Moment hierarchy for a compass-type model on the J₁–J₂ triangular lattice, K = (1, 1)

Spins 1/2 with Pauli matrices σ = (X, Y, Z) sit on the infinite J₁–J₂ triangular lattice. Its 2D cell has one site (A), and A(1,0) is A shifted by (1,0) cells. Each cell's six bonds form two symmetry classes:
class 1, K₁ = 1: x-bonds A–A(1,0), A–A(0,1), A–A(1,−1) (first neighbours, making a connected net)
class 2, K₂ = 1: y-bonds A–A(1,1), A–A(2,−1), A–A(1,−2) (second neighbours, making separate nets)
H = Σ K σᵞᵢσᵞⱼ counts each bond once. Here γ is the bond's own axis. Bound the ground-state energy per site, e.

Bounds and proved ranges are rounded outwards (lower ends down, upper ends up). Gaps and percentages come from the printed numbers.

Let k₁, k₂ be the means of ⟨σᵞσᵞ⟩ over each class. Then e = 3k₁ + 3k₂. Squares give a first bound. Products are symmetrized, so that anticommuting strings cancel, and a string outside H is bounded by ±1.
Call A site 0 and A(1,0), A(−1,0), A(0,1), A(0,−1), A(1,−1), A(−1,1), A(1,1), A(−1,−1), A(2,−1), A(−2,1), A(1,−2), A(−1,2) sites 1 to 12, with T₁ = X₀X₁+X₀X₂+X₀X₃+X₀X₄+X₀X₅+X₀X₆ and T₂ = Y₀Y₇+Y₀Y₈+Y₀Y₉+Y₀Y₁₀+Y₀Y₁₁+Y₀Y₁₂. For V = 6 + T₁ + T₂,
  0 ≤ V² = 36 + 12T₁ + 12T₂ + T₁² + 2T₁T₂ + T₂².
On average T₁ = 6k₁, T₂ = 6k₂, T₁² ≤ 24 + 12k₁, T₁T₂ = 0 and T₂² ≤ 24 + 12k₂, so 84k₁ + 84k₂ ≥ −84.
Multiplying by 1/28 gives e ≥ −3.0000.

Any state bounds e from above. These repeat a unit along the given cell vectors, perhaps with commuting or disjoint gates on top, so that interval arithmetic can evaluate them on the infinite lattice.
optimized unit | repeated by | e ≤
nine unentangled spins | (3,0) (0,3) | −1.4 + 10⁻⁶
nine spins with 54 commuting gates exp(−iθSᶻSᶻ), one a bond, in local axes | (3,0) (0,3) | −1.5058
one 16-site and one 2-site cluster | (3,0) (3,−6) | −1.4603
one 16-site and one 2-site cluster joined by four 4-site gates | (3,0) (3,−6) | −1.4790

The matrix ⟨P†Q⟩ over any list of operators is positive semidefinite in every state. A ground state averaged over symmetries keeps its energy, so entries can be equated under translations and 12 point operations, and many vanish or coincide by spin symmetries and time reversal. Optimizing over the remaining entries, or moments, is a semidefinite program, whose dual certificate is verified in interval arithmetic. The list is centred on A, with 1 included, and reach is the sum of an operator's sites' distances from the centre, in bonds. For example, with A, A(1,0), A(1,1), A(−1,0) as sites 0 to 3, the matrix's real part includes
P \ Q | X₀ | X₁ | X₃ | iZ₀Y₂
X₀ | 1 | k₁ | k₁ | k₂
X₁ | k₁ | 1 | ⟨X₁X₃⟩ | 0
X₃ | k₁ | ⟨X₁X₃⟩ | 1 | 0
iZ₀Y₂ | k₂ | 0 | 0 | 1

rung | operators added (how many) | moments | e ≥ | relative gap to −1.5058 | uncertified k₁, k₂ | seconds
1 | X, Y, Z to reach 1 (39); H's own bond strings to reach 1 (12) | 12 | −2.3424 | 56% | −0.39, −0.39 | <0.1
2 | X, Y, Z to reach 4 (471); H's own bond strings to reach 2 (42) | 147 | −1.9428 | 29% | −0.32, −0.32 | 0.6
3 | other Pauli strings on bonds to reach 2 (336) | 350 | −1.8040 | 20% | −0.33, −0.27 | 1
4 | products of spins two steps apart to reach 2 (594) | 1225 | −1.7860 | 19% | −0.32, −0.28 | 4
5 | X, Y, Z to reach 5 (723); H's own bond strings to reach 4 (192); other Pauli strings on bonds to reach 4 (1536) | 4433 | −1.7760 | 18% | −0.31, −0.28 | 50

Starting from rung 4's −1.7860, each group of operators is either dropped or extended by one shell, and the extensions' gains were used to choose rung 5:
operators | e ≥ if dropped | next reach (how many) | moments | e ≥ if extended
X, Y, Z | −1.8296 | 5 (723) | 1277 | −1.7818
H's own bond strings | −1.7916 | 3 (114) | 1515 | −1.7836
other Pauli strings on bonds | −1.8665 | 3 (912) | 2344 | −1.7816
products of spins two steps apart | −1.8040 | not run | – | –
Dropping other Pauli strings on bonds costs most, 0.0805 or 29% of that rung's gap. Of the extensions that were run, that of other Pauli strings on bonds gains most, 0.0044 or 1.6% of that rung's gap.

Rung 5 raises the −3.0000 worked out above to −1.7760, with a separate certificate that isn't printed. So −1.7760 ≤ e ≤ −1.5058, which is 0.1058 to 0.3760 below the unentangled state's −1.4. Diagonalizing 15 sites with periods (4,−3) (1,3) gives an uncertified −1.4533, which the upper bound rules out for the infinite lattice. Minimizing and maximizing a mean under rung 4 and e ≤ −1.5058 bounds it too.
symmetry-averaged mean | rung 5, uncertified | best trial state | proved range
k₁ | −0.314 | −0.285 | −0.334 to −0.168
k₂ | −0.279 | −0.217 | −0.334 to −0.168

At other values of K₂, rung 4 and a state with commuting gates, its repeating unit and angles chosen afresh for each row, give these bounds, beside the rung's uncertified means:
K₂ | e ≥ | e ≤ | relative gap | k₁ | k₂
0.25 | −1.1880 | −1.0929 | 8.7% | −0.33 | −0.26
0.5 | −1.3824 | −1.2021 | 15% | −0.33 | −0.26
0.75 | −1.5815 | −1.3496 | 17% | −0.33 | −0.27
1.25 | −2.0026 | −1.6597 | 21% | −0.29 | −0.30
1.5 | −2.2351 | −1.8982 | 18% | −0.27 | −0.32
2 | −2.7194 | −2.3833 | 14% | −0.25 | −0.33